Raising a lower bound with T1 and T2 operators, a few at a time: two N–H σ bonds and one lone pair of hydrazine

Hydrazine (H₄N₂, SMILES NN, with its heavy atoms numbered from the left). Bond lengths in Å: N2–H5, N2–H6 1.02. We keep 6 electrons in 5 atom-centred combinations of RHF/cc-pVDZ orbitals, and freeze the other 12. They are 1 = sp(N2→H5), 2 = s(H5), 3 = sp(N2→H6), 4 = s(H6), 5 = sp(N2).

Let a_p and b_p remove an up and a down electron from orbital p, and E_pq = a_p†a_q + b_p†b_q. Then H = Σ h_pq E_pq + ½ Σ (pq|rs) (E_pq E_rs − δ_qr E_ps) is defined by these rounded integrals, with h_pq = h_qp and (pq|rs) = (qp|rs) = (rs|pq). Any others are set to zero. That can drop small repulsion integrals. With that and the rounding, this H is only a model of the active space. Energies are in millihartree.
h11 = −3629, h22 = −2366, h33 = −3624, h44 = −2376, h55 = −3254, h12 = −415, h13 = −161, h14 = −109, h15 = −103, h23 = −105, h24 = −40, h25 = −77, h34 = −415, h35 = −106, h45 = −81
(11|11) = 950, (11|22) = 531, (11|33) = 747, (11|44) = 401, (11|55) = 656, (22|22) = 783, (22|33) = 401, (22|44) = 280, (22|55) = 381, (33|33) = 951, (33|44) = 529, (33|55) = 657, (44|44) = 777, (44|55) = 381, (55|55) = 728
(12|12) = 19, (13|13) = 70, (15|15) = 59, (25|25) = 9, (34|34) = 19, (35|35) = 59, (45|45) = 9
(11|13) = 27, (11|14) = 27, (11|15) = 31, (11|23) = 9, (11|34) = −24, (11|35) = −26, (11|45) = 16, (22|12) = 37, (22|13) = 20, (22|14) = 15, (22|15) = 18, (22|23) = −16, (22|24) = −10, (22|25) = −30, (22|35) = −21, (33|12) = −25, (33|13) = 28, (33|14) = 10, (33|15) = −25, (33|23) = 27, (33|25) = 17, (33|35) = 32, (44|13) = 21, (44|14) = −14, (44|15) = −20, (44|23) = 15, (44|24) = −9, (44|34) = 36, (44|35) = 19, (44|45) = −29, (55|12) = −17, (55|13) = −26, (55|14) = 18, (55|15) = 32, (55|23) = 18, (55|25) = 23, (55|34) = −16, (55|35) = 32, (55|45) = 23
(12|35) = −8, (13|15) = −11, (13|25) = −8, (13|35) = −11, (13|45) = −9, (15|34) = −8, (15|45) = 8, (25|35) = 8

E₀ is the lowest energy of this finite-basis H for N↑ = 3 up and N↓ = 3 down electrons. Write u_p = a_p†a_p and d_p = b_p†b_p for the occupations. ⟨H⟩ is linear in the moments, the expectation values of normal-ordered products, which make up the reduced density matrices (RDMs). As H is real, we can take the state to be real, so that a product and its adjoint have the same moment. We also average every state over exchanging up and down, so that ⟨d1⟩ = ⟨u1⟩ and so on. Minimizing ⟨H⟩ over all values of the moments that meet a chosen set of necessary conditions is a semidefinite program, and gives a lower bound (the variational 2-RDM method, or bootstrap).

The N-representability conditions that we impose are:
- Sum rules: ⟨(N↑ − 3)X⟩ = ⟨(N↓ − 3)X⟩ = 0, where X is 1, a_p†a_q or b_p†b_q.
- The square O†O has ⟨O†O⟩ ≥ 0 for every real combination O of the operators in a chosen basis, so that their moment matrix ⟨A†B⟩ is positive semidefinite. It has a block for each way of changing N↑ and N↓, up to exchanging them: a†a (with b†b and 1), a†b, aa, ba, a†a†, a†b†, a and a†. Complete blocks give the P (pair), Q (hole pair) and G (particle–hole) conditions.

For a cubic operator O, the three-body terms cancel in the anticommutator {O†, O} = O†O + OO†, which we take as its square. So ⟨{O†, O}⟩ ≥ 0 is one more condition on the same moments (Erdahl). Cubic operators in the basis get blocks of their own, with entries ⟨{A†, B}⟩. The blocks are a†aa (with b†ba) and b†aa, which if complete give the T2 condition, and aaa and baa, which give T1. As in the T2′ condition, block a†aa can also take linear operators L′ and L″, through ⟨(O + L′)†(O + L′) + (O + L″)(O + L″)†⟩ ≥ 0.

This H is small enough to diagonalize, so we do that first. To make a trial state, we take the main kets of the exact lowest state, and optimize and round their amplitudes. This trial state, which we don't normalize, gives an upper bound. In its kets, pq creates the singlet pair a_p†b_q† + a_q†b_p†, and pp creates a_p†b_p†.
ψ = 500|11 34 55⟩ + 496|11 33 55⟩ + 491|12 33 55⟩ + 461|12 34 55⟩ + 350|11 44 55⟩ + 338|22 33 55⟩ + 286|12 44 55⟩ + 281|22 34 55⟩ + 158|22 44 55⟩ − 37|11 23 55⟩ − 36|14 33 55⟩ − 33|11 24 55⟩ − 32|24 33 55⟩ − 23|11 25 33⟩ − 23|11 33 45⟩ − 17|11 33 44⟩ − 17|12 33 45⟩ − 16|11 22 33⟩ − 16|11 25 34⟩ + 16|13 24 55⟩ − 15|11 22 34⟩ − 15|12 33 44⟩ + 14|13 22 55⟩ + 14|13 44 55⟩ − 11|11 22 55⟩ − 11|33 44 55⟩ + 10|14 22 55⟩ + 10|23 44 55⟩ − 9|11 22 44⟩ + 9|11 24 33⟩ − 9|22 33 44⟩ − 7|11 25 44⟩ − 7|22 33 45⟩ + 6|11 35 44⟩ + 6|15 22 33⟩ − 5|11 23 44⟩ − 4|14 22 33⟩ + 3|13 22 44⟩ − 3|15 22 44⟩ − 3|15 24 33⟩ − 3|22 35 44⟩
Its energy is U ≈ −12464.716, and its correlation energy, counted from the determinant of its most occupied natural orbitals, is 36. The orbitals hold 1.22, 0.78, 1.20, 0.80 and 2.00 electrons. By the gap we mean U minus the lower bound, and by a gain or loss a rise or fall of the lower bound. We also use E₀ to judge our progress and decide when to stop.

We start with every linear and quadratic operator in the basis. The bound is then −12466.040.

At each step we look for single operators or small groups that would rule out the current minimizer, and shortlist them, mainly by cheap estimates that use ψ. We try each candidate by solving again, and keep the one that raises the bound most per operator. Those that we show or work through are picked afterwards: the winner, and a sample that favours large gains and violations. Choices are made before rounding, and ties or very near ties are broken arbitrarily. Gains, losses and computed bounds follow from the rounded gaps, so a very small gain or loss shows as zero. Moments, matrix entries, weights and other diagnostics are each rounded from unrounded values, so they can disagree in the last digits, or show as zero when small. Numbers are computed in floating point unless they are called proved. Proved bounds are rounded outwards, and the windows between them come from the printed numbers, as do percentages. By the minimizer we mean the optimal moments, taken near their analytic centre if they aren't unique.

The dual solution is a certificate: it writes ⟨H⟩ as the bound plus nonnegative terms, such as weighted squares. A term's slack is its value in ψ, so the slacks add up to the gap and show where the bound, or ψ, falls short. In a tight certificate, an operator's square can therefore have a large weight only if the operator nearly annihilates ψ. A certificate's split into squares isn't unique, so squares that we quote in different places can come from different splits.

Step 1. The gap is 1.324. We try 6 candidates, and show 4.
Slack in each block or other part of the certificate, leaving out any that rounds to zero: a†a 0.75, a†b 0.12, ba 0.03, a†a† 0.20, a†b† 0.22.
Terms with most slack, taking at most one from each block: the square of u2 + d2 − 0.97 u4 − 0.97 d4 + … with weight 56 has 0.41; the square of a3†a4† − 0.96 a1†a2† − 0.15 a1†a3† − 0.13 a2†a5† + … with weight 252 has 0.15.
Gains from some candidates: b1†a2a1, b1†a4a2 and b3†a4a1 → 0.001; b1†a2a1, b1†a4a2, b3†a3a2, b4†a3a1 and b4†a3a2 → 0.076; b1†a2a1, b1†a4a2, b3†a4a2, b4†a3a1 and b4†a3a2 → 0.032; b1†a2a1, b1†a4a2, b3†a4a2 and b4†a3a2 → 0.014.
A larger group can help where its members can't. So when progress is slow, we may also add many of a block's operators at once, and repeatedly drop those that the certificate needs least. Of the groups along the way that are small enough for one step (never over 14) and keep over 15% of the gain that the pruning starts with, we take the one that gains most per operator. Blocks that are hardly violated or lack fewer than four operators are left out. A dash means that the operators added gain too little to be worth pruning, or that pruning left no such group. In block a†aa the pruning starts from only 64 of the missing operators.
block | lowest eigenvalue if complete | missing operators | gain from all | group left by pruning | its gain | per operator
a†aa | −0.0027 | 185 | 1.293 | – | – | –
b†aa | −0.0012 | 50 | 1.216 | b1†a2a1, b1†a3a2, b1†a4a3, b2†a4a1, b3†a4a1, b3†a3a2, b3†a4a3, b4†a3a1, b4†a3a2 | 0.305 | 0.034
baa | −0.0011 | 50 | 1.035 | b4a2a1, b1a3a1, b1a4a1, b2a4a1, b4a4a1, b2a3a2, b3a3a2, b2a4a2, b4a4a3, b4a5a3, b4a5a4, b5a5a4 | 0.198 | 0.017
We keep b1†a2a1, b1†a3a2, b1†a4a3, b2†a4a1, b3†a4a1, b3†a3a2, b3†a4a3, b4†a3a1 and b4†a3a2.

If a square averages to −v at the minimizer, forcing it up to zero should raise the bound by about kv²/2, where k is its stiffness. A new operator often gains more than that, since it allows other squares too. One extra solve gives the stiffness of every square: 1/k = gᵀ(∇²Φ)⁻¹g, where g is the gradient of that average with respect to the independent moments, and Φ = −μ Σ log det is the interior-point solver's barrier, summed over the blocks and scalar inequalities, at the central path's point with μ = gap/200.

Step 2. The gap is 1.019. We try 30 candidates, and show 6.
add | lowest eigenvector of the enlarged matrix | eigenvalue −v | eigenvector's square in ψ | k | kv²/2 | gain
b1†a4a2 | 0.7 b3†a4a3 + 0.4 b3†a4a1 + 0.3 b1†a2a1 + 0.2 b1†a4a2 + … | −0.00016 | 0.00014 | 1200000 | 0.015 | 0.030
b1†a4a2, b2†a3a1, b3†a2a1 | 0.7 b3†a2a1 − 0.5 b3†a4a3 − 0.3 b1†a2a1 − 0.3 b2†a4a1 + … | −0.00050 | 0.00019 | 700000 | 0.088 | 0.120
b2†a3a1, b3†a2a1 | 0.7 b3†a2a1 − 0.5 b3†a4a3 − 0.3 b1†a2a1 + 0.3 b2†a3a1 + … | −0.00041 | 0.00023 | 710000 | 0.060 | 0.081
b2†a3a2 | 0.6 b3†a4a1 − 0.5 b1†a2a1 − 0.3 b3†a3a2 + 0.2 b2†a3a2 + … | −0.00014 | 0.00038 | 970000 | 0.010 | 0.014
b3†a2a1 | 0.6 b1†a2a1 − 0.6 b3†a2a1 + 0.5 b3†a4a3 − 0.1 b3†a4a1 + … | −0.00010 | 0.00015 | 1800000 | 0.009 | 0.014
b3†a4a2 | 0.6 b1†a4a3 − 0.4 b1†a2a1 + 0.4 b4†a3a2 + 0.3 b3†a4a2 + … | −0.00023 | 0.00018 | 750000 | 0.020 | 0.026
We keep b2†a3a1 and b3†a2a1. The new certificate has b2†a3a1 in the square of b3†a4a3 − 0.87 b3†a2a1 + 0.6 b1†a2a1 − 0.25 b2†a3a1 + …, with weight 197.

Step 3. The gap is 0.938. We try 30 candidates.
As a check, we then solve for each operator not yet in block b†aa, with these gains: b1†a3a1 → 0.028; b1†a4a1 → 0.038; b1†a5a1 → 0.006; b1†a4a2 → 0.039; b1†a5a2 → 0.011; b1†a5a3 → 0.011; b1†a5a4 → 0.024; b2†a2a1 → 0.011; b2†a5a1 → 0.005; b2†a3a2 → 0.012; b2†a4a2 → 0.015; b2†a5a2 → 0.007; b2†a4a3 → 0.007; b2†a5a3 → 0.011; b2†a5a4 → 0.021; b3†a3a1 → 0.008; b3†a5a1 → 0.012; b3†a4a2 → 0.031; b3†a5a2 → 0.022; b3†a5a3 → 0.006; b3†a5a4 → 0.005; b4†a2a1 → 0.021; b4†a4a1 → 0.005; b4†a5a1 → 0.010; b4†a4a2 → 0.007; b4†a5a2 → 0.016; b4†a4a3 → 0.006; b4†a5a3 → 0.007; b4†a5a4 → 0.007; b5†a2a1 → 0.018; b5†a3a1 → 0.002; b5†a4a1 → 0.001; b5†a5a1 → 0.011; b5†a3a2 → 0.001; b5†a4a2 → 0.001; b5†a5a2 → 0.002; b5†a4a3 → 0.012; b5†a5a3 → 0.011; b5†a5a4 → 0.004.
The best of these is also the best of our candidates. We keep b1†a4a2, which takes two electrons from s(H5) and s(H6) and puts one into sp(N2→H5). The new certificate has b1†a4a2 in the square of b3†a4a3 + 0.74 b1†a2a1 − 0.67 b3†a2a1 − 0.33 b1†a4a3 + 0.14 b1†a4a2 + …, with weight 219, and its cross terms with b1†a4a2 supply 20 of the coefficient 36 of ⟨d1a2†a3⟩ in ⟨H⟩.

Step 4. The gap is 0.899. We try 30 candidates, and show 9.
Slack by part: a†a 0.47, a†b 0.09, ba 0.02, a†a† 0.05, a†b† 0.15, b†aa 0.12.
Terms with most slack: the square of u4 + d4 − 0.99 u2 − 0.99 d2 + … with weight 97 has 0.20; the square of b1†a2a1 − 0.74 b1†a4a3 + 0.51 b3†a4a3 − 0.26 b3†a2a1 + … with weight 418 has 0.07.
add | eigenvector | −v | in ψ | k | kv²/2 | gain
b1†a3a1 | 0.5 b1†a2a1 − 0.4 b3†a4a3 + 0.4 b2†a4a1 + 0.3 b1†a3a1 + … | −0.00022 | 0.00021 | 690000 | 0.017 | 0.018
b1†a4a1 | 0.5 b3†a4a3 + 0.5 b1†a3a2 + 0.4 b3†a4a1 − 0.3 b1†a4a1 + … | −0.00025 | 0.00010 | 940000 | 0.029 | 0.029
b2†a2a1 | 0.5 b3†a2a1 + 0.5 b2†a2a1 − 0.4 b3†a4a1 − 0.2 b3†a4a3 + … | −0.00016 | 0.00015 | 370000 | 0.005 | 0.014
b2†a5a2 | 0.6 b1†a4a3 − 0.5 b3†a2a1 + 0.4 b3†a4a3 + 0.01 b2†a5a2 + … | −0.000026 | 0.00015 | 11000000 | 0.004 | 0.007
b2†a4a3 | 0.6 b3†a4a1 + 0.5 b2†a4a3 − 0.3 b1†a2a1 + 0.3 b3†a2a1 + … | −0.00010 | 0.00025 | 750000 | 0.004 | 0.010
b3†a5a1 | 0.6 b3†a2a1 + 0.5 b3†a4a1 − 0.4 b1†a2a1 + 0.015 b3†a5a1 + … | −0.000056 | 0.00017 | 2900000 | 0.005 | 0.011
b3†a4a2 | 0.6 b1†a2a1 − 0.4 b1†a4a3 − 0.4 b4†a3a2 − 0.3 b3†a4a2 + … | −0.00029 | 0.00013 | 570000 | 0.024 | 0.035
b4†a4a2 | 0.6 b1†a4a3 − 0.5 b3†a3a2 − 0.4 b1†a2a1 − 0.4 b4†a4a2 + … | −0.000075 | 0.00018 | 2000000 | 0.006 | 0.013
b5†a5a3 | 0.7 b1†a4a3 − 0.4 b3†a2a1 − 0.3 b1†a2a1 − 0.2 b5†a5a3 + … | −0.000047 | 0.00018 | 2600000 | 0.003 | 0.009
We keep b3†a4a2, which takes two electrons from s(H5) and s(H6) and puts one into sp(N2→H6). To see why b4†a3a2 and b3†a4a2 go together, note that (b4†a3a2)†|11 44 55⟩ = −(b3†a4a2)†|11 33 55⟩. These kets have amplitudes 350 and 496 in ψ, so they cancel in the adjoint of b4†a3a2 + 0.71 b3†a4a2. Its square averages to 0.053 in ψ, against 0.21 for b4†a3a2 alone. The new certificate has b3†a4a2 in the square of b1†a2a1 − 0.89 b1†a4a3 + 0.72 b3†a4a3 − 0.32 b4†a3a2 − 0.23 b3†a4a2 − 0.22 b3†a2a1 + …, with weight 111, and its cross terms with b3†a4a2 supply 11 of the coefficient 40 of ⟨d3a1†a4⟩ in ⟨H⟩.

Step 5. The gap is 0.864. We try 31 candidates, and show 5.
Gains from some candidates: b1†a4a1 → 0.020; b1†a5a4 → 0.020; b2†a3a2, b4†a2a1, b4†a5a1 and b4†a5a2 → 0.092; b2†a3a2, b4†a2a1, b4†a5a1, b4†a5a2 and b4†a4a3 → 0.134; b2a2a1, b5a2a1, b2a4a2 and b5a4a2 → 0.001.
We again add many operators at once and prune them. In block a†aa the pruning starts from only 64 of the missing operators.
block | lowest eigenvalue if complete | missing operators | gain from all | group left by pruning | its gain | per operator
a†aa | −0.0017 | 185 | 0.833 | – | – | –
b†aa | −0.0010 | 37 | 0.756 | b1†a5a1, b1†a5a2, b2†a4a2, b5†a4a1, b5†a3a2 | 0.174 | 0.035
baa | −0.00086 | 50 | 0.588 | b1a2a1, b2a2a1, b3a4a1, b4a4a1, b1a5a1, b5a5a1, b2a3a2, b4a3a2, b2a4a2, b5a5a2, b2a4a3, b4a4a3, b5a5a3, b5a5a4 | 0.103 | 0.0074
We keep b1†a5a1, b1†a5a2, b2†a4a2, b5†a4a1 and b5†a3a2.
Along the way we also measured b2†a4a2, b5†a4a1 and b5†a3a2 together, which would have gained 0.112. That is more per operator than our choice, but we passed them over for gaining too little in all.

Step 6. The gap is 0.690. We try 29 candidates, and show 4.
Gains from some candidates: b1†a3a1 → 0.024; b1†a4a1 → 0.024; b4†a4a2 → 0.018; b5†a2a1 → 0.010.
We again add many operators at once and prune them. In block a†aa the pruning starts from only 64 of the missing operators.
block | lowest eigenvalue if complete | missing operators | gain from all | group left by pruning | its gain | per operator
a†aa | −0.0013 | 185 | 0.659 | – | – | –
b†aa | −0.00069 | 32 | 0.582 | b2†a5a1, b2†a3a2, b2†a5a4, b3†a3a1, b3†a5a1, b3†a5a4, b4†a2a1, b4†a4a2, b4†a5a2, b4†a5a3, b4†a5a4, b5†a2a1, b5†a4a3 | 0.382 | 0.029
baa | −0.00055 | 50 | 0.451 | b1a2a1, b2a2a1, b1a3a1, b4a4a1, b2a5a1, b1a3a2, b3a3a2, b4a4a2, b5a5a2 | 0.069 | 0.0077
We keep b2†a5a1, b2†a3a2, b2†a5a4, b3†a3a1, b3†a5a1, b3†a5a4, b4†a2a1, b4†a4a2, b4†a5a2, b4†a5a3, b4†a5a4, b5†a2a1 and b5†a4a3.

Step 7. The gap is 0.308. We try 21 candidates, and show 9.
Terms with most slack: the square of u2 + d2 + 0.88 a1†a2 + 0.88 b1†b2 + … with weight 92 has 0.05; the square of b3†a3a2 − 0.9 b1†a4a3 − 0.89 b4†a2a1 + 0.68 b1†a2a1 + … with weight 159 has 0.05; the square of a1†b2† − a2†b1† + 0.83 a3†b4† − 0.83 a4†b3† + … with weight 126 has 0.013.
add | eigenvector | −v | in ψ | k | kv²/2 | gain
b1†a3a1 | 0.4 b1†a3a1 + 0.4 b3†a3a2 + 0.4 b2†a3a2 + 0.4 b1†a2a1 + … | −0.000075 | 0.000060 | 1900000 | 0.005 | 0.010
b1†a4a1 | 0.6 b1†a4a1 + 0.5 b2†a4a1 + 0.3 b1†a4a2 − 0.3 b1†a3a2 + … | −0.00014 | 0.000037 | 1600000 | 0.016 | 0.022
b1†a5a3 | 0.5 b1†a4a3 − 0.5 b1†a3a2 − 0.3 b2†a3a1 − 0.07 b1†a5a3 + … | −0.000041 | 0.000032 | 8400000 | 0.007 | 0.009
b2†a5a2 | 0.7 b5†a4a3 + 0.3 b2†a5a2 − 0.3 b2†a5a1 + 0.3 b1†a3a2 + … | −0.000040 | 0.000029 | 7500000 | 0.006 | 0.012
b2†a5a3 | 0.8 b1†a4a3 − 0.3 b3†a4a3 − 0.3 b1†a2a1 + 0.09 b2†a5a3 + … | −0.000063 | 0.000053 | 7100000 | 0.014 | 0.025
b3†a5a3 | 0.5 b5†a2a1 − 0.4 b3†a5a3 − 0.3 b4†a3a2 + 0.3 b4†a2a1 + … | −0.000068 | 0.000034 | 3700000 | 0.009 | 0.025
b4†a4a3 | 0.6 b4†a4a3 + 0.3 b2†a3a2 − 0.3 b1†a3a2 − 0.3 b2†a3a1 + … | −0.00011 | 0.000043 | 490000 | 0.003 | 0.014
b5†a3a1 | 0.5 b3†a3a2 − 0.4 b3†a2a1 + 0.4 b4†a4a2 + 0.1 b5†a3a1 + … | −0.000031 | 0.000031 | 14000000 | 0.007 | 0.011
b5†a5a2 | 0.5 b5†a5a2 + 0.4 b3†a3a2 + 0.4 b4†a4a2 − 0.3 b3†a2a1 + … | −0.000053 | 0.000015 | 1700000 | 0.002 | 0.007
We keep b2†a5a3, which takes two electrons from sp(N2→H6) and sp(N2) and puts one into s(H5).

Step 8. The gap is 0.283. We try 20 candidates.
Slack by part: a†a 0.089, a†b 0.014, ba 0.019, a†a† 0.006, a†b† 0.035, b†aa 0.120.
As a check, we then solve for each operator not yet in block b†aa, with these gains: b1†a3a1 → 0.010; b1†a4a1 → 0.021; b1†a5a3 → 0.007; b1†a5a4 → 0.008; b2†a2a1 → 0.019; b2†a5a2 → 0.014; b2†a4a3 → 0.017; b3†a5a2 → 0.012; b3†a5a3 → 0.026; b4†a4a1 → 0.012; b4†a5a1 → 0.018; b4†a4a3 → 0.012; b5†a3a1 → 0.009; b5†a5a1 → 0.002; b5†a4a2 → 0.012; b5†a5a2 → 0.006; b5†a5a3 → 0.004; b5†a5a4 → 0.006.
The best of these is also the best of our candidates. We keep b3†a5a3, which takes two electrons from sp(N2→H6) and sp(N2) and puts one into sp(N2→H6). Note that b3†a5a3|12 34 55⟩ = −b4†a5a3|12 33 55⟩. These kets have amplitudes 461 and 491 in ψ, so they cancel in b3†a5a3 + 0.94 b4†a5a3. Its square averages to 0.0031 in ψ, against 0.28 for b3†a5a3 alone. The new certificate has b3†a5a3 in the square of b5†a2a1 + 0.5 b5†a4a3 + 0.4 b4†a2a1 − 0.37 b3†a5a3 − 0.36 b4†a5a3 + …, with weight 337.

Step 9. The gap is 0.257. We try 20 candidates, and show 6.
add | eigenvector | −v | in ψ | k | kv²/2 | gain
b1†a4a1 | 0.6 b1†a4a1 + 0.5 b2†a4a1 − 0.3 b1†a3a2 + 0.3 b1†a4a2 + … | −0.00011 | 0.000029 | 2000000 | 0.012 | 0.018
b2†a2a1, b4†a4a1, b4†a4a3 | 0.5 b2†a2a1 − 0.4 b4†a4a1 − 0.4 b4†a4a3 + 0.3 b4†a3a2 + … | −0.00022 | 0.000029 | 330000 | 0.008 | 0.043
b2†a4a3 | 0.7 b2†a4a3 + 0.5 b2†a4a1 + 0.3 b1†a4a2 − 0.3 b2†a3a2 + … | −0.000084 | 0.000020 | 2800000 | 0.010 | 0.020
b4†a4a3 | 0.6 b4†a4a3 + 0.3 b2†a3a2 − 0.3 b1†a3a2 + 0.3 b1†a4a3 + … | −0.00011 | 0.000031 | 490000 | 0.003 | 0.013
b5†a3a1 | 0.5 b3†a3a2 − 0.4 b3†a2a1 − 0.3 b3†a4a1 + 0.1 b5†a3a1 + … | −0.000027 | 0.000028 | 13000000 | 0.005 | 0.010
b5†a5a1 | 0.6 b4†a2a1 + 0.4 b5†a5a1 − 0.3 b2†a3a2 + 0.3 b2†a4a1 + … | −0.000023 | 0.000043 | 2300000 | 0.001 | 0.003
We keep b2†a4a3, which takes two electrons from sp(N2→H6) and s(H6) and puts one into s(H5).

Step 10. The gap is 0.237. We try 17 candidates, and show 10.
add | eigenvector | −v | in ψ | k | kv²/2 | gain
b1†a4a1 | 0.6 b1†a4a1 + 0.5 b2†a4a1 − 0.3 b1†a3a2 + 0.3 b1†a4a2 + … | −0.00012 | 0.000028 | 1800000 | 0.013 | 0.017
b1†a5a3 | 0.5 b1†a3a2 + 0.3 b4†a3a2 + 0.3 b2†a3a1 + 0.06 b1†a5a3 + … | −0.000017 | 0.000017 | 11000000 | 0.002 | 0.003
b2†a2a1 | 0.7 b2†a2a1 + 0.4 b1†a2a1 + 0.3 b3†a2a1 + 0.2 b5†a2a1 + … | −0.000072 | 0.000016 | 2300000 | 0.006 | 0.013
b2†a2a1, b3†a5a2, b4†a4a1 | 0.5 b4†a4a1 − 0.5 b2†a2a1 + 0.4 b4†a2a1 − 0.3 b3†a4a1 + … | −0.00019 | 0.000020 | 560000 | 0.010 | 0.053
b2†a5a2 | 0.4 b5†a4a3 + 0.4 b2†a5a2 + 0.3 b3†a5a3 + 0.3 b1†a5a2 + … | −0.000075 | 0.000019 | 3900000 | 0.011 | 0.019
b3†a5a2 | 0.5 b1†a2a1 + 0.5 b4†a2a1 + 0.3 b4†a3a2 − 0.2 b3†a5a2 + … | −0.000056 | 0.000033 | 5400000 | 0.008 | 0.013
b4†a4a1 | 0.5 b4†a4a1 − 0.4 b3†a4a1 − 0.4 b4†a3a2 − 0.3 b4†a3a1 + … | −0.00011 | 0.000024 | 2000000 | 0.012 | 0.021
b5†a3a1 | 0.4 b3†a3a2 − 0.4 b3†a2a1 + 0.3 b2†a4a3 + 0.1 b5†a3a1 + … | −0.000040 | 0.000026 | 8500000 | 0.007 | 0.009
b5†a5a1 | 0.5 b4†a2a1 + 0.4 b5†a5a1 + 0.3 b1†a2a1 + 0.3 b4†a3a2 + … | −0.000032 | 0.000032 | 2800000 | 0.001 | 0.003
b5†a4a2 | 0.5 b3†a3a2 − 0.4 b3†a4a1 − 0.3 b1†a4a3 − 0.08 b5†a4a2 + … | −0.000037 | 0.000035 | 13000000 | 0.009 | 0.011
We keep b4†a4a1, which takes two electrons from sp(N2→H5) and s(H6) and puts one into s(H6). Note that b4†a3a2|12 33 55⟩ = b4†a4a1|11 34 55⟩. These kets have amplitudes 491 and 500 in ψ, so they cancel in b4†a3a2 − 0.98 b4†a4a1. Its square averages to 0.0077 in ψ, against 0.21 for b4†a3a2 alone. The new certificate has b4†a4a1 in the square of b4†a3a2 − 0.8 b4†a2a1 − 0.73 b5†a4a3 − 0.48 b4†a4a1 + 0.44 b4†a3a1 + …, with weight 164, and its cross terms with b4†a4a1 supply −70 of the coefficient −96 of ⟨u1a3†a4⟩ in ⟨H⟩.

Step 11. The gap is 0.216. We try 15 candidates, and show 10.
Terms with most slack: the square of u2 + d2 + 0.95 a1†a2 + 0.95 b1†b2 + … with weight 72 has 0.05; the square of b5†a2a1 − 0.77 b3†a4a3 + 0.76 b1†a4a3 − 0.74 b1†a2a1 + … with weight 211 has 0.026.
add | eigenvector | −v | in ψ | k | kv²/2 | gain
b1†a4a1 | 0.6 b1†a4a1 + 0.3 b2†a4a1 + 0.3 b2†a4a2 + 0.3 b1†a4a3 + … | −0.000079 | 0.000021 | 2100000 | 0.007 | 0.011
b1†a5a3 | 0.5 b1†a3a2 + 0.3 b4†a3a2 + 0.3 b3†a4a1 + 0.07 b1†a5a3 + … | −0.000017 | 0.000021 | 13000000 | 0.002 | 0.003
b1†a5a4 | 0.4 b5†a4a3 + 0.4 b3†a4a1 + 0.3 b1†a3a2 + 0.08 b1†a5a4 + … | −0.000019 | 0.000023 | 18000000 | 0.003 | 0.005
b2†a2a1 | 0.7 b2†a2a1 − 0.5 b4†a4a1 − 0.2 b3†a3a1 + 0.2 b4†a3a2 + … | −0.00014 | 0.000051 | 450000 | 0.004 | 0.014
b4†a4a3 | 0.6 b4†a4a3 − 0.3 b1†a3a2 + 0.3 b2†a3a2 − 0.3 b2†a3a1 + … | −0.00014 | 0.000015 | 950000 | 0.009 | 0.021
b2†a5a2 | 0.4 b5†a4a3 + 0.3 b2†a5a2 + 0.3 b1†a5a2 − 0.3 b5†a2a1 + … | −0.000064 | 0.000020 | 6400000 | 0.013 | 0.021
b3†a5a2 | 0.5 b1†a2a1 + 0.5 b4†a2a1 + 0.4 b3†a3a1 − 0.2 b3†a5a2 + … | −0.000078 | 0.000018 | 5300000 | 0.016 | 0.020
b4†a5a1 | 0.4 b3†a3a2 + 0.4 b1†a2a1 + 0.3 b4†a2a1 − 0.1 b4†a5a1 + … | −0.000073 | 0.000016 | 5700000 | 0.015 | 0.020
b5†a5a3 | 0.4 b2†a4a3 + 0.4 b5†a5a3 − 0.4 b3†a4a1 − 0.3 b5†a4a3 + … | −0.000030 | 0.000024 | 2900000 | 0.001 | 0.003
b5†a5a4 | 0.4 b5†a5a4 − 0.4 b5†a4a3 − 0.3 b1†a3a2 + 0.3 b1†a5a1 + … | −0.000028 | 0.000016 | 3900000 | 0.002 | 0.003
We keep b4†a4a3, which takes two electrons from sp(N2→H6) and s(H6) and puts one into s(H6). The new certificate has b4†a4a3 in the square of b4†a2a1 − 0.82 b1†a4a3 − 0.78 b5†a4a3 − 0.57 b4†a4a3 + 0.53 b4†a5a4 + …, with weight 119, and its cross terms with b4†a4a3 supply 72 of the coefficient 76 of ⟨u4a3†a5⟩ in ⟨H⟩.

Step 12. The gap is 0.195. We try 17 candidates, and show 7.
add | eigenvector | −v | in ψ | k | kv²/2 | gain
b1†a4a1 | 0.6 b1†a4a1 + 0.4 b1†a4a3 + 0.3 b2†a4a1 + 0.3 b2†a4a2 + … | −0.000067 | 0.000023 | 2000000 | 0.004 | 0.011
b1†a4a1, b5†a3a1, b5†a4a2 | 0.4 b1†a4a1 + 0.3 b2†a4a2 + 0.3 b2†a4a1 + 0.3 b5†a3a1 + … | −0.00010 | 0.000024 | 2300000 | 0.012 | 0.037
b2†a5a2 | 0.4 b3†a5a3 + 0.4 b2†a5a2 + 0.3 b5†a4a3 + 0.3 b1†a5a2 + … | −0.000061 | 0.000013 | 3400000 | 0.006 | 0.013
b5†a3a1 | 0.4 b3†a3a2 − 0.4 b3†a2a1 + 0.4 b3†a4a3 + 0.1 b5†a3a1 + … | −0.000027 | 0.000016 | 14000000 | 0.005 | 0.009
b5†a3a1, b5†a4a2 | 0.4 b1†a3a2 + 0.3 b5†a4a3 + 0.3 b5†a3a1 − 0.3 b3†a2a1 + … | −0.000080 | 0.000038 | 3200000 | 0.010 | 0.025
b5†a5a1 | 0.5 b5†a5a1 + 0.4 b4†a2a1 + 0.4 b5†a4a3 − 0.3 b3†a4a1 + … | −0.000044 | 0.000028 | 1400000 | 0.001 | 0.005
b5†a5a2 | 0.5 b5†a5a2 − 0.4 b3†a2a1 − 0.3 b5†a2a1 + 0.3 b1†a2a1 + … | −0.000040 | 0.000011 | 2500000 | 0.002 | 0.007
We keep b2†a5a2, which takes two electrons from s(H5) and sp(N2) and puts one into s(H5). Note that b2†a5a2|12 34 55⟩ = b2†a5a1|11 34 55⟩. These kets have amplitudes 461 and 500 in ψ, so they cancel in b2†a5a2 − 0.92 b2†a5a1. Its square averages to 0.0034 in ψ, against 0.28 for b2†a5a2 alone. The new certificate has b2†a5a2 in the square of b5†a4a3 + 0.47 b1†a5a2 − 0.35 b1†a2a1 + 0.34 b2†a5a2 − 0.29 b2†a5a1 + …, with weight 363.

Step 13. The gap is 0.182. We try 14 candidates, and show 8.
Slack by part: a†a 0.077, a†b 0.010, ba 0.014, a†b† 0.021, b†aa 0.060.
add | eigenvector | −v | in ψ | k | kv²/2 | gain
b1†a3a1 | 0.4 b2†a3a2 + 0.4 b3†a3a2 − 0.3 b5†a4a3 + 0.3 b1†a3a1 + … | −0.000027 | 0.000019 | 4900000 | 0.002 | 0.005
b1†a4a1 | 0.6 b1†a4a1 + 0.3 b1†a4a3 + 0.3 b2†a4a1 − 0.3 b3†a4a3 + … | −0.000069 | 0.000015 | 2500000 | 0.006 | 0.013
b1†a5a3 | 0.4 b1†a4a3 − 0.4 b1†a3a2 − 0.3 b2†a4a1 − 0.06 b1†a5a3 + … | −0.000018 | 0.000015 | 8600000 | 0.001 | 0.003
b4†a5a1 | 0.5 b4†a2a1 + 0.4 b3†a3a2 + 0.3 b4†a4a2 − 0.1 b4†a5a1 + … | −0.000042 | 0.000014 | 6000000 | 0.005 | 0.008
b5†a3a1 | 0.5 b3†a3a2 + 0.4 b3†a4a3 + 0.4 b4†a4a2 + 0.1 b5†a3a1 + … | −0.000031 | 0.000014 | 11000000 | 0.005 | 0.009
b5†a4a2 | 0.6 b3†a3a2 + 0.4 b4†a4a2 − 0.4 b4†a4a1 − 0.07 b5†a4a2 + … | −0.000028 | 0.000015 | 12000000 | 0.005 | 0.008
b5†a5a2 | 0.5 b5†a5a2 − 0.4 b3†a2a1 + 0.3 b3†a3a2 − 0.3 b5†a2a1 + … | −0.000033 | 0.0000088 | 2400000 | 0.001 | 0.005
b5†a5a4 | 0.4 b5†a5a4 − 0.4 b5†a4a3 + 0.3 b4†a4a1 − 0.3 b3†a3a2 + … | −0.000018 | 0.000018 | 5600000 | 0.001 | 0.003
We keep b1†a4a1, which takes two electrons from sp(N2→H5) and s(H6) and puts one into sp(N2→H5). Note that (b1†a3a2)†|11 34 55⟩ = (b1†a4a1)†|12 33 55⟩. These kets have amplitudes 500 and 491 in ψ, so they cancel in the adjoint of b1†a3a2 − b1†a4a1. Its square averages to 0.0084 in ψ, against 0.21 for b1†a3a2 alone. The new certificate has b1†a4a1 in the square of b1†a4a1 + 0.84 b1†a4a3 − 0.74 b1†a3a2 + 0.56 b4†a2a1 + …, with weight 90.

Step 14. The gap is 0.169. We try 16 candidates.
As a check, we then solve for each operator not yet in block b†aa, with these gains: b1†a3a1 → 0.009; b1†a5a3 → 0.008; b1†a5a4 → 0.008; b2†a2a1 → 0.006; b3†a5a2 → 0.007; b4†a5a1 → 0.008; b5†a3a1 → 0.009; b5†a5a1 → 0.006; b5†a4a2 → 0.008; b5†a5a2 → 0.005; b5†a5a3 → 0.006; b5†a5a4 → 0.005.
The best of these is also the best of our candidates. We keep b5†a3a1, which takes two electrons from sp(N2→H5) and sp(N2→H6) and puts one into sp(N2).

Step 15. The gap is 0.160. We try 12 candidates, and show 6.
add | eigenvector | −v | in ψ | k | kv²/2 | gain
b5†a4a2 | 0.4 b1†a3a2 + 0.3 b3†a4a3 − 0.3 b1†a2a1 + 0.2 b5†a4a2 + … | −0.000052 | 0.000027 | 4300000 | 0.006 | 0.009
b1†a5a4 | 0.6 b1†a4a1 + 0.5 b2†a4a2 − 0.3 b2†a4a3 + 0.1 b1†a5a4 + … | −0.000032 | 0.0000089 | 9900000 | 0.005 | 0.009
b1†a5a4, b3†a5a2, b5†a4a2 | 0.3 b5†a3a1 + 0.3 b5†a4a1 + 0.3 b3†a4a3 + 0.3 b5†a3a2 + … | −0.000094 | 0.000029 | 2500000 | 0.011 | 0.025
b2†a2a1 | 0.6 b2†a2a1 + 0.4 b1†a2a1 + 0.3 b5†a2a1 − 0.2 b1†a5a2 + … | −0.000033 | 0.000011 | 6800000 | 0.004 | 0.008
b4†a5a1 | 0.5 b4†a2a1 + 0.4 b3†a3a2 + 0.3 b1†a2a1 − 0.1 b4†a5a1 + … | −0.000032 | 0.000014 | 8600000 | 0.004 | 0.008
b5†a5a4 | 0.6 b5†a5a4 − 0.4 b1†a4a1 + 0.4 b3†a4a3 − 0.3 b2†a4a2 + … | −0.000044 | 0.000020 | 2200000 | 0.002 | 0.004
We keep b5†a4a2, which takes two electrons from s(H5) and s(H6) and puts one into sp(N2).

Step 16. The gap is 0.151. We try 10 candidates, and show 6.
Terms with most slack: the square of u4 + d4 + 0.99 u2 + 0.99 d2 + … with weight 75 has 0.045; the square of b5†a2a1 + 0.47 b3†a5a4 + 0.42 b5†a4a3 − 0.36 b3†a4a3 + … with weight 398 has 0.013.
add | eigenvector | −v | in ψ | k | kv²/2 | gain
b1†a3a1 | 0.5 b1†a3a2 + 0.5 b1†a3a1 + 0.3 b2†a3a2 + 0.3 b2†a3a1 + … | −0.000053 | 0.000023 | 3500000 | 0.005 | 0.012
b1†a5a3 | 0.6 b1†a4a1 + 0.4 b2†a4a2 − 0.3 b2†a4a3 + 0.1 b1†a5a3 + … | −0.000039 | 0.000017 | 7200000 | 0.005 | 0.008
b1†a5a4 | 0.6 b1†a4a1 + 0.4 b2†a4a2 − 0.3 b2†a4a3 + 0.1 b1†a5a4 + … | −0.000041 | 0.000013 | 6200000 | 0.005 | 0.009
b2†a2a1 | 0.6 b2†a2a1 + 0.4 b1†a2a1 + 0.3 b3†a2a1 + 0.2 b5†a2a1 + … | −0.000027 | 0.000010 | 6000000 | 0.002 | 0.006
b3†a5a2 | 0.5 b4†a2a1 + 0.4 b1†a2a1 + 0.4 b3†a3a2 − 0.2 b3†a5a2 + … | −0.000036 | 0.0000069 | 7900000 | 0.005 | 0.008
b5†a5a4 | 0.6 b5†a5a4 − 0.4 b1†a4a1 + 0.3 b3†a4a3 − 0.3 b2†a4a2 + … | −0.000039 | 0.000017 | 2200000 | 0.002 | 0.005
We keep b1†a3a1, which takes two electrons from sp(N2→H5) and sp(N2→H6) and puts one into sp(N2→H5).

In tables, O combines the new operators, and perhaps some already in the basis, so that its square has a negative average at the minimizer.

Steps 17 to 25, showing only what we keep:
step | gap | add | O | ⟨{O†, O}⟩ | in ψ | gain
17 | 0.139 | b1†a5a4 | (no short one found with round coefficients and a sizeable violation) | – | – | 0.010
18 | 0.129 | b3†a5a2 | (no short one found with round coefficients and a sizeable violation) | – | – | 0.006
19 | 0.123 | b1†a5a3 | (no short one found with round coefficients and a sizeable violation) | – | – | 0.004
20 | 0.119 | b2†a2a1 | (no short one found with round coefficients and a sizeable violation) | – | – | 0.003
21 | 0.116 | b5†a5a4 | (no short one found with round coefficients and a sizeable violation) | – | – | 0.002
22 | 0.114 | b5†a5a2 | (no short one found with round coefficients and a sizeable violation) | – | – | 0.002
23 | 0.112 | b5†a5a3 | (no short one found with round coefficients and a sizeable violation) | – | – | 0.002
24 | 0.110 | b4†a5a1 | (no short one found with round coefficients and a sizeable violation) | – | – | 0.001
25 | 0.109 | b5†a5a1 | (no short one found with round coefficients and a sizeable violation) | – | – | 0.001

At steps 2, 22 and 24 we also tried adding many operators at once and pruning them, but got no better small group. With 50 operators added, the bound is −12464.824 and the gap is 0.108. We stop here, because we find no single operator or small group that rules out the minimizer. Adding many operators at once and pruning them gives no useful small group either.

To judge what completing one block would gain, we can add up kv²/2 over the negative eigenvectors that it would have at the last minimizer:
block | lowest eigenvalue | Σ kv²/2 | gain
a†aa | −0.00016 | 0.072 | 0.077
aaa | 0 | 0 | 0.000
baa | −0.000034 | 0.022 | 0.016
Completing every cubic block would leave a gap of 0.030.

The sum-of-squares certificate for the conditions that we chose, rounded to rational numbers and verified in exact arithmetic, proves E₀ ≥ −12464.825. These are some of its main squares:
weight | operator | slack
356 | b5†a4a3 + 0.71 b5†a2a1 − 0.37 b1†a5a1 + 0.35 b1†a5a2 + … | 0.005
303 | b3†a2a1 − 0.56 b2†a4a3 + 0.46 b4†a2a1 − 0.45 b1†a4a3 + … | 0.006
251 | b3†a4a3 − 0.58 b1†a4a3 − 0.5 b5†a5a2 + 0.41 b4†a4a3 + … | 0.006
237 | b3†a3a2 + 0.75 b4†a4a2 + 0.46 b1†a3a2 + 0.45 b1†a3a1 + … | 0.003
198 | b1†a4a1 + 0.75 b2†a4a2 + 0.61 b3†a4a1 + 0.53 b4†a3a1 + … | 0.003
189 | b1†a2a1 − 0.5 b1†a4a3 + 0.47 b2†a2a1 + 0.37 b5†a2a1 + … | 0.003

With the trial state, we have proved −12464.825 ≤ E₀ ≤ −12464.716, a window of 0.109, or 0.30% of ψ's correlation energy. Our earlier diagonalization gave E₀ ≈ −12464.743, so the lower bound is off by 0.082 and the upper by 0.027.